Density-matrix conditions for a C₁₂H₁₂ non-Kekulé diradical with one pentagon in the Hubbard model

The molecule is C₁₂H₁₂, with the SMILES [CH2]C(=C)C(C([CH2])=C)=C1C=CC=C1. Its 12 carbons, numbered in that order, have one π orbital each, and the 12 bonds are 1–2–3, 4–5–6, 8–9–10–11–12, 2–4, 4–8, 5–7 and 8–12. The Hamiltonian is H = −t Σ hᵢⱼ + U Σ nᵢ↑nᵢ↓, where hᵢⱼ = Σσ (c†ᵢσ cⱼσ + h.c.) hops along a bond. Here t = 1 and U = 4, so energies are in units of t.

We bound E₀, the lowest energy of this finite lattice model with 12 π electrons and any spin, by minimizing ⟨H⟩ under conditions that every two-electron density matrix obeys. The dual solutions are verified in interval arithmetic.

Bounds are rounded outwards (lower ones down, upper ones up, after a tiny safety margin that can shift even round values). Gaps, gains and their percentages come from the printed numbers.

The Hückel levels are −2.323, −1.841, −1.414, −0.814, −0.618, 0 (twice), 0.164, 1.414, 1.554, 1.618 and 2.261, so 12 free electrons leave an open shell, with two in the two orbitals at 0. The best determinant found, with Sᶻ = 1, gives E₀ ≤ −5.182 and a Lanczos vector of spin 1 over 853,776 determinants gives E₀ ≤ −6.398, a correlation energy of 1.216.

Averaged over spin rotations and the 16 permutations of the atoms that preserve H, the one- and two-electron density matrices have 1012 distinct entries, which fix ⟨H⟩ and are tied by ⟨Σnᵢ⟩ = 12 and ⟨c†c(Σnᵢ − 12)⟩ = 0. Condition D asks for ⟨A†A⟩ ≥ 0 for every combination A of products cc, which gives blocks of 78 singlet and 66 triplet pairs. Alone, it lets all 66 electron pairs take the ground state of two electrons with the one-body terms divided by 11. That energy is at least −0.3852 for a singlet and −0.3786 for a triplet, so E₀ ≥ 66×(−0.3852) = −25.4232. This puts 9.76 electrons in one orbital.

Q does the same for c†c†, and G for c†c less a constant, with 144 charge and 144 spin operators. T1 and T2 ask for ⟨A†A + AA†⟩ ≥ 0 with A made of ccc or of c†cc, in which three-electron terms cancel. Here their terms lie on at most two atoms or on one of the 16 connected triples. Symmetry splits the blocks further.

conditions | largest block | seconds | E₀ ≥ | gap/correlation energy
DQ | 29 | 1.9 | −9.635 | 266%
DG | 46 | 4.8 | −7.067 | 55%
DQG | 46 | 5.3 | −6.980 | 48%
DQG + T1 | 53 | 6.8 | −6.808 | 34%
DQG + T2 terms within a bond | 46 | 5.6 | −6.980 | 48%
DQG + T2 terms on any two atoms | 126 | 9.2 | −6.796 | 33%
DQG + T1 + T2 | 165 | 14 | −6.667 | 22%

The optima found violate the missing conditions by these lowest eigenvalues, for A with a unit vector of coefficients over distinct products of spin orbitals.

optimum | Q (singlet, triplet) | G (charge, spin) | T1 (spin ½, 3/2) | T2 (spin ½, 3/2)
D | −4.8, −4.8 | −20, −49 | −3.8, −2.9 | −24, −24
DQ | imposed | −0.80, −0.69 | −0.12, −0.066 | −0.76, −0.72
DG | −0.077, −0.013 | imposed | −0.047, −0.030 | −0.068, −0.036
DQG | imposed | imposed | −0.015, −0.027 | −0.034, −0.038
DQG + T1 | imposed | imposed | imposed | −0.029, −0.034

A most violated T2 operator at the DQG optimum has 0%, 45% and 55% of its weight on one, two and three atoms. Of the 0.313 that T1 and T2 gain together, T1 alone brings 55% and T2 within bonds 0%. Taking one block out of DQG lowers its unrounded bound by 0.425 for G's spin block, 0.156 for G's charge block, 0.091 for D's singlets and 0.084 for Q's singlets, and by under 0.001 for D's triplets or Q's triplets. Some of the uncertified optimal moments compare with the symmetry-averaged trial state's as follows.

moment | DQ | DQG | all five | trial state
⟨n₁⟩ | 0.993 | 0.995 | 0.996 | 0.998
⟨n₂⟩ | 0.992 | 0.993 | 0.995 | 0.996
⟨n₄⟩ | 0.974 | 0.978 | 0.983 | 0.979
⟨n₈⟩ | 0.993 | 1.003 | 1.001 | 0.987
⟨n₉⟩ | 1.021 | 1.016 | 1.014 | 1.020
⟨n₁↑n₁↓⟩ | 0.032 | 0.050 | 0.052 | 0.056
⟨n₂↑n₂↓⟩ | 0.056 | 0.107 | 0.119 | 0.118
⟨n₄↑n₄↓⟩ | 0.040 | 0.089 | 0.106 | 0.111
⟨n₈↑n₈↓⟩ | 0.055 | 0.105 | 0.116 | 0.111
⟨n₉↑n₉↓⟩ | 0.061 | 0.093 | 0.101 | 0.110
⟨h₁₂⟩ | 1.133 | 0.968 | 0.965 | 0.989
⟨h₂₄⟩ | 0.629 | 0.760 | 0.769 | 0.656
⟨h₄₈⟩ | 1.233 | 0.946 | 0.998 | 1.134
⟨h₈₉⟩ | 0.698 | 0.795 | 0.777 | 0.624
⟨h₉,₁₀⟩ | 1.390 | 1.054 | 1.094 | 1.285
⟨S₁·S₂⟩ | −0.906 | −0.360 | −0.341 | −0.344
⟨S₂·S₄⟩ | −0.273 | −0.191 | −0.178 | −0.130
⟨S₄·S₈⟩ | −0.950 | −0.272 | −0.290 | −0.375
⟨S₈·S₉⟩ | −0.325 | −0.230 | −0.207 | −0.106
natural occupation 5 | 1.778 | 1.496 | 1.502 | 1.599
natural occupation 6 | 1.006 | 0.995 | 0.999 | 1.000
natural occupation 7 | 1.006 | 0.995 | 0.999 | 1.000
natural occupation 8 | 0.258 | 0.658 | 0.651 | 0.469

As U varies, the first three rungs give these lower bounds.

U | best determinant | trial spin | E₀ ≤ | DQ | DG | DQG | last gap/correlation energy
−4 | −28.951 | 0 | −30.564 | −264.001 | −31.208 | −31.076 | 32%
1 | −11.275 | 1 | −11.457 | −12.182 | −11.547 | −11.529 | 40%
2 | −8.674 | 1 | −9.343 | −11.077 | −9.632 | −9.583 | 36%
4 | −5.182 | 1 | −6.398 | −9.635 | −7.067 | −6.980 | 48%
8 | −2.710 | 1 | −3.660 | −7.919 | −4.481 | −4.414 | 79%
16 | −1.370 | 1 | −1.906 | −6.048 | −2.531 | −2.498 | 110%